A two-dimensional donor in a disc with a magnetic field and a Robin wall: Temple and Lehmann bounds

In effective atomic units, H = ½(−i∇ + A)² − 1/r acts in the 2D continuum region r < 3, with ∂ψ/∂r = −½ψ at r = 3. The vector potential A_φ = ½r describes a uniform field B = 1. States go as e^(imφ). Enclose E, the lowest level with m = 1. Levels are counted within that sector.

Bounds, including intermediate ones, are rounded outwards (lower ones down, upper ones up). Gaps and percentages come from the printed numbers.

If E < ρ ≤ E₂, the second level, then (H − E)(H − ρ) ≥ 0. That gives Temple's E ≥ ⟨H⟩ − variance/(ρ − ⟨H⟩) whenever ⟨H⟩ < ρ. Here ½(m/r + A_φ)² = 0.5/r² + 0.5 + 0.125r². A polynomial with one node whose local energy Hψ/ψ is proved to exceed 1.94 shows that E₂ does too. Rounding down, take ρ = 1.9.

Put r = 3x and write the radial function as r f(x). On 0 < x < 1,
  Hf = [−4x f″ − 12f′ − (24 − 36x − 81x³)f]/(72x).
The measure is x³ dx, and f needs f′(1) = −(5/2)f(1). The first three basis functions are
  f₁ = 7 − 5x,  Hf₁ = −(3/2)/x + 31/6 − (5/2)x + (63/8)x² − (45/8)x³
  f₂ = 9x − 7x²,  Hf₂ = −(3/2)/x + 1/9 + (41/6)x − (7/2)x² + (81/8)x³ − (63/8)x⁴
  f₃ = 11x² − 9x³,  Hf₃ = −44/9 + (23/6)x + (17/2)x² − (9/2)x³ + (99/8)x⁴ − (81/8)x⁵
i, j | ⟨fᵢ, fⱼ⟩ | ⟨fᵢ, Hfⱼ⟩ | ⟨Hfᵢ, Hfⱼ⟩
1, 1 | 29/12 | 439/192 | 434047/161280
1, 2 | 29/15 | 2921/1440 | 1816763/665280
2, 2 | 13/8 | 3331/1728 | 23630473/7983360
1, 3 | 269/168 | 36367/20160 | 7068827/2661120
2, 3 | 39/28 | 149033/83160 | 156472301/51891840
3, 3 | 49/40 | 52249/30240 | ≈3.23573314

Alone, f₁ has ⟨H⟩ = 439/464 ≈ 0.946 and variance 0.2185. Subtracting 0.2185/0.954 ≈ 0.229 gives E ≥ 0.717.
The 2×2 secular equation 1570176ε² − 4400888ε + 2428761 = 0 has roots 0.75556 and 2.0473 (rounded up), so E ≤ 0.75556. Lehmann's vector, which maximizes the Temple bound, is near
  f = 3f₁ − 2f₂ = 21 − 33x + 14x²,
  Hf = −(3/2)/x + 275/18 − (127/6)x + (245/8)x² − (297/8)x³ + (63/4)x⁴,
with ⟨H⟩ = 34103/43632 ≈ 0.78161 and variance 0.04084. Subtracting 0.04084/1.118 ≈ 0.03653 gives E ≥ 0.7450.
The 3×3 secular equation ε³ − 7.0678665ε² + 13.246755ε − 6.3745609 ≈ 0 has roots 0.74846, 1.9486 and 4.3709 (rounded up), so E ≤ 0.74846. Lehmann's vector is near
  f = 19f₁ − 20f₂ + 5f₃ = 133 − 275x + 195x² − 45x³,
  Hf = (3/2)/x + 143/2 − 165x + (2097/8)x² − (2655/8)x³ + (1755/8)x⁴ − (405/8)x⁵,
with ⟨H⟩ ≈ 0.753019 and variance 0.005660. Subtracting 0.005660/1.147 ≈ 0.004935 gives E ≥ 0.74808.

More polynomials close the gap, which is given relative to Δ = E₂ − E ≈ 1.19:
functions | Ritz upper | Temple with Ritz's vector | Lehmann lower | gap/Δ | seconds
1 | 0.95 | 0.71 | 0.71 | 0.20 | 0.002
2 | 0.756 | 0.732 | 0.745 | 0.0092 | 0.002
3 | 0.74846 | 0.74760 | 0.74810 | 3.0e-4 | 0.003
4 | 0.74841 | 0.74798 | 0.74816 | 2.1e-4 | 0.005
6 | 0.7483713 | 0.7483685 | 0.7483693 | 1.7e-6 | 0.007
8 | 0.7483711827 | 0.7483711778 | 0.7483711796 | 2.6e-9 | 0.01

At ρ = 1.9, raising the lower bound from 0.74810 to 0.7483711796 closes 75% of the 3-function gap.

The sector's lowest level of H + gr² is concave in g, with slope ⟨r²⟩. Local-energy bounds put it above 0.7513265 at g = 0.001, above 0.7454083 at g = −0.001 and below 0.7483712 at g = 0. The two chords give 2.9553 ≤ ⟨r²⟩ ≤ 2.9629.